Local-energy lower bounds in the ¹S sector of charges −1, −1, +4 with masses 1, 1, 2

Particles 1, 2 and 3 have charges −1, −1, +4 and masses 1, 1, 2, and move in continuous space. The first two are identical, with spin ½. With ħ = 1,
H = p₁²/2 + p₂²/2 + p₃²/4 − 4/r₁ − 4/r₂ + 1/r₁₂,
where r₁ and r₂ are measured from particle 3 and p₃ = −p₁ − p₂.
The ¹S sector has L = 0, even parity and symmetry in the positions of 1 and 2. Its continuum starts at E∞ = −16/3, the 1s energy of the pair (1, 3), whose reduced mass is 2/3. Bound the bottom E₁ of its spectrum from below without knowing any higher level, with gaps relative to the binding energy B = E∞ − E₁.

Bounds and the final range are rounded outwards (lower ends down, upper ends up). Gaps come from the printed numbers.

Barta's inequality. Take φ = exp(−S), which needn't be normalizable. Writing ψ = φf gives ⟨H⟩ = ∫ |φ|² Σᵢ|∇ᵢf|²/(2mᵢ) + ⟨Hφ/φ⟩, so E₁ is at least the infimum of the local energy Hφ/φ = V + Σᵢ(ΔᵢS − |∇ᵢS|²)/(2mᵢ). The poles of the potential V cancel if S's slope in each distance is exactly that pair's reduced mass times its attraction, here (2/3) × 4 and −0.5 × 1. That gives S₀ = (8/3)r₁ + (8/3)r₂ − 0.5r₁₂ and, with θᵢ the angle at particle i,
Hφ/φ = −131/12 + (4/3) cos θ₁ + (4/3) cos θ₂ − (32/9) cos θ₃.
This is least on a straight line, since a stationary triangle would need all three cosines' coefficients to share a strict sign. With particle 1, 2 or 3 in the middle it is −521/36, −521/36 or −169/36, so E₁ ≥ −521/36. Dropping the repulsion and p₃² gives −16, which is worse. From above, 154 Hylleraas terms give E₁ ≤ −9.19762, which sets the scale B ≈ 3.864.

Cubic corrections. Take S = S₀ + P/(ℓ² + r₁² + r₂²) with ℓ = 1, where the cubic P leaves those slopes unchanged wherever two particles meet. Hφ/φ is concave in P, so the best P solves a convex problem. Its terms were dropped one at a time, always the one least missed on a sample of triangles. The table admits them in the reverse order, and gives the best bound so far:
term added | E₁ ≥ | gap/B
r₁₂² | −521/36 | 1.4
(r₁³ + r₂³) | −11.87 | 0.69
(r₁ + r₂)(r₁r₂ − r₁₂²) | −11.32 | 0.55
[r₁r₂(r₁ + r₂ − r₁₂) + r₁₂(r₁² + r₂²)/2] | −11.25 | 0.53
r₁₂³ | −10.65 | 0.38
(r₁² + r₂²) | −10.54 | 0.35
With all the terms, ℓ = 0.3 gives −11.11, ℓ = 0.6 gives −10.72 and ℓ = 3 gives −11.19.

Certificates. Clearing denominators turns Hφ/φ − E into a polynomial of degree 11, and its Bernstein coefficients are checked to be nonnegative on boxes of size and shape that cover all triangles, however large. With P's coefficients rounded, which can cost a little,
P = 0.84r₁₂² − 0.98(r₁³ + r₂³) proves E₁ ≥ −11.89;
P = 0.79r₁₂² − 0.65(r₁³ + r₂³) − 0.11(r₁ + r₂)(r₁r₂ − r₁₂²) proves E₁ ≥ −11.34;
P = 0.27(r₁² + r₂²) + 0.7r₁₂² − 0.94(r₁³ + r₂³) − 0.31r₁₂³ − 0.51(r₁ + r₂)(r₁r₂ − r₁₂²) + 0.64[r₁r₂(r₁ + r₂ − r₁₂) + r₁₂(r₁² + r₂²)/2] proves E₁ ≥ −10.57. On a few triangles, the local energy of S₀ compares as follows with that for the last P, whose three parts use the unrounded slopes:
r₁, r₂, r₁₂ | Hφ/φ for S₀ | S's three slopes | V | terms linear in S | quadratic term | Hφ/φ
0.3, 0.6, 0.9 | −4.7 | 2.65, 2.26, 0.439 | −18.89 | 18.67 | −8.45 | −8.67
0.3, 1.5, 1.2 | −14.5 | 2.71, 1.57, 0.400 | −15.17 | 15.85 | −9.21 | −8.53
0.6, 0.9, 1.2 | −7.9 | 2.40, 1.93, 0.516 | −10.3 | 8.6 | −8.5 | −10.2
0.6, 3, 3 | −9.8 | 2.78, 1.44, 0.339 | −7.7 | 7.9 | −8.2 | −8.0
1.2, 1.5, 0.3 | −14.5 | 2.42, 2.05, −0.246 | −2.667 | 3.641 | −10.215 | −9.241
1.8, 2.4, 3 | −9.1 | 2.24, 1.72, 0.380 | −3.556 | 2.585 | −7.152 | −8.123

What holds the cubic bound down at ℓ = 1. The dual optimum (uncertified) is a distribution over the triangles where Hφ/φ is least, here with r₁ ≤ r₂. Each row merges nearby triangles and shows the heaviest:
weight | r₁, r₂, r₁₂
51% | 0.64, 0.64, 1.03
22% | ≈ 0, 0.544, 0.544 (flat)
15% | infinitely large, as 0.37 : 1.00 : 0.63 (flat)
12% | 0.326, 0.326, ≈ 0 (flat)
< 1% | all others

Higher degrees. Take S = S₀ + P/(ℓ² + r₁² + r₂²)ⁿ, with P of degree 2n + 1 and ℓ from a coarse scan:
n | coefficients | ℓ | E₁ ≥ | gap/B | seconds
1 | 6 | 1 | −10.54 | 0.35 | 0.2
2 | 23 | 0.8 | −9.397 | 0.052 | 1
3 | 55 | 0.6 | −9.2352 | 0.0097 | 7
4 | 106 | 0.6 | −9.20491 | 0.0019 | 30
So −9.20491 ≤ E₁ ≤ −9.19762. The binding energy lies between 3.86428 and 3.87158.